The third electron miniband of a nonpolar ZnO/MgZnO superlattice with four layers in 6.5 nm

At zero in-plane momentum, an electron's envelope u(z) has H = −(d/dz) p (d/dz) + V, with p = (38.1/m) meV nm² for a relative mass m. These model layers repeat without end:

layer | material | d (nm) | V (meV) | m
1 | Mg0.3Zn0.7O | 1 | 420 | 0.3
2 | ZnO | 2.5 | 0 | 0.24
3 | Mg0.3Zn0.7O | 0.5 | 420 | 0.3
4 | ZnO | 2.5 | 0 | 0.24

Enclose miniband 3 for all Bloch vectors, in meV.

All bounds are rounded outwards (lower ones down, upper ones up). Widths, gaps and percentages come from the printed bounds.

A free (Neumann) cut lets u jump, so it can only lower the levels. A hard (Dirichlet) one forces u = 0, and can only raise them. Neither leaves any dependence on the Bloch vector. Cutting all four interfaces leaves boxes with levels V + p(jπ/d)², from j = 0 if free and j = 1 if hard. Here p ≈ 127.0, 158.75, 127.0, 158.75 and pπ²/d² ≈ 1253, 250.7, 5014, 250.7. Rounded outwards, the free levels start 0, 0, 250, 250 and the hard ones 251, 251, 1003, 1003.

Cutting through the middles of layers 1 and 3 leaves two wells.

between layers | lowest free levels ≥ | lowest hard levels ≤
1 and 3 | 67.3, 309.6, 758.4 | 145.4, 584.8, 1322.3
3 and 1 | 67.3, 309.6, 758.4 | 145.4, 584.8, 1322.3

Sorted, these put miniband 3 in [309.6, 584.8] and miniband 4 above 309.6, which doesn't separate them.

Each level is certified by a count. A layer's solution with end values u and w gives ⟨H − E⟩ = a(u² + w²) − 2buw, where q = √(|E − V|/p), a = pq cot qd and b = pq/sin qd (hyperbolic if E < V). Adding these forms gives an exact Schur complement, a cyclic matrix in which neighbouring interfaces couple by −b (the last by +b if u is antiperiodic). So the levels below E number Σ ⌊qd/π⌋, over layers with E > V, plus that matrix's negative pivots (Wittrick–Williams).

By Floquet theory the bottom of miniband 3 is the third periodic level. At E = 309.6, with p and q unrounded in the later columns:

layer | E − V | q | qd | a | b
1 | −110.4 | 0.9324 | 0.932 | 161.830 | 110.309
2 | 309.6 | 1.3965 | 3.491 | 607.944 | −647.105
3 | −110.4 | 0.9324 | 0.466 | 272.139 | 245.028
4 | 309.6 | 1.3965 | 3.491 | 607.944 | −647.105

From the interface before layer 1, the diagonal is 769.774, 769.774, 880.083, 880.083 and the corner entry 647.105. These rounded entries have pivots 770, 754, 325, 0.16, of the same signs as the exact ones, so the count is 2 + 0 = 2 and the bottom is above 309.6.

The top of miniband 3 is the third antiperiodic level. At E = 398.4:

layer | E − V | q | qd | a | b
1 | −21.6 | 0.4124 | 0.412 | 134.120 | 123.470
2 | 398.4 | 1.5842 | 3.960 | 235.205 | −344.336
3 | −21.6 | 0.4124 | 0.206 | 257.590 | 252.209
4 | 398.4 | 1.5842 | 3.960 | 235.205 | −344.336

From the interface before layer 1, the diagonal is 369.325, 369.325, 492.795, 492.795 and the corner entry −344.336. These rounded entries have pivots 369, 328, 131, −0.031, of the same signs as the exact ones, so the count is 2 + 1 = 3 and the top is below 398.4.

Bisecting on the same count gives the levels for each choice of cut:

cut at | bottom ≥ | top ≤ | excess over the last row's width | time
every interface | 250 | 1003 | 748% | –
every barrier | 309.6 | 584.8 | 210% | 0.3 s
middle of layer 1 only | 309.63 | 398.40 | none to these digits | 54 ms on average
middle of layer 2 only | 147 | 416 | 203% | –
middle of layer 3 only | 309 | 445 | 53% | –
middle of layer 4 only | 147 | 416 | 203% | –
no cut | 309.63 | 398.40 | – | 35 ms

With no cut, the bottom is also at most 309.64 and the top at least 398.39, so the width lies in [88.75, 88.77]. Miniband 2 ends in [145.30, 145.31], so the gap below lies in [164.32, 164.34]. Miniband 4 starts in [444.32, 444.33], so the gap above lies in [45.92, 45.94].